55 spin-polarized electrons in a three-dimensional parabolic dot

N = 55 spin-polarized electrons have H = Σ½(pᵢ² + rᵢ²) + ΣV(rᵢⱼ) on ℝ³, in oscillator units, with V = 10/r for each of 1485 pair distances r. This is Hooke's atom with ω = 1/100 in atomic units. E is the ground-state energy.

Bounds are rounded outwards (lower ones down, upper ones up), and the constants in the tangent bound in the safe direction. Gaps come from the printed numbers.

Filling shells gives 1 × 1.5 + 3 × 2.5 + 6 × 3.5 + 10 × 4.5 + 15 × 5.5 + 20 × 6.5 = 287.5 for V = 0, of which 286 is internal. Keeping fractions x of the internal kinetic energy and y of the trap leaves 286√(xy).

Tangent: convexity in r² gives 1/r ≥ 3/(2 × 8.25) − r²/(2 × 8.25³). Over 1485 pairs that uses 55 × 10/8.25³ ≤ 0.979492 of the trap, so E ≥ 1.5 + 286√0.020508 + 22275/8.25, at least 2742.45.

Pairs: give them 0.7 of the kinetic energy and 0.99 of the trap, as 1.4p²/55 + 0.99r²/110 + 10/r each. Its levels are certified to be at least 1.8517 in odd states. So E ≥ 1.5 + 286√(0.3 × 0.01) + 1485 × 1.8517 ≥ 2766.93. Giving them everything, as Hall and Post do, yields 2768.64, which is better.

Onsager: centre a countercharge 55 on the centre of mass, ρ = 0, filling a ball of radius 8.25. Its potential is at least 82.5(1 − ρ²/204.1875)/8.25, and its self-energy is 1815/8.25. Spreading each electron in a ball of radius 8.25/∛55 costs at most 0.9∛55/8.25. As field energy is positive, ΣV + 0.97949 × ½Σρᵢ² ≥ 10 × (330.000 − 22.818) up to rounding, so E ≥ 1.5 + 286√0.02051 + 3071.820, at least 3114.27.

From above, average the C(21, 20) determinants of least quanta at internal frequency Ω. By relative quanta q, with 1/r in units of √(Ω/2π):
q | pairs | ⟨1/r⟩ | product
1 | 44715/128 | 4/3 | 465.781
3 | 15805/32 | 1 | 493.906
5 | 25165/64 | 5/6 | 327.669
7 | 6345/32 | 35/48 | 144.580
9 | 6435/128 | 21/32 | 32.992
The sum is 1464.928, so the energy is 1.5 + 143(Ω + 1/Ω) + 5844.217√Ω, and Ω = 0.13 gives E ≤ 3227.26.

Relative to the shift 3227.26 − 287.5, the gaps are 16% for the tangent, 16% for pairs and 3.8% for Onsager, so 3114.27 ≤ E ≤ 3227.26.

For other N:
N | free | tangent point | tangent bound | radius | Onsager | Ω | upper
27 | 113.5 | 6.55 | 827.48 | 6.55 | 914.05 | 0.17 | 963.91
54 | 281 | 8.2 | 2659.31 | 8.2 | 3018.10 | 0.13 | 3129.26
56 | 294 | 8.3 | 2826.62 | 8.3 | 3211.66 | 0.13 | 3326.54
110 | 725 | 10.4 | 8755.70 | 10.35 | 10129.08 | 0.1 | 10395.88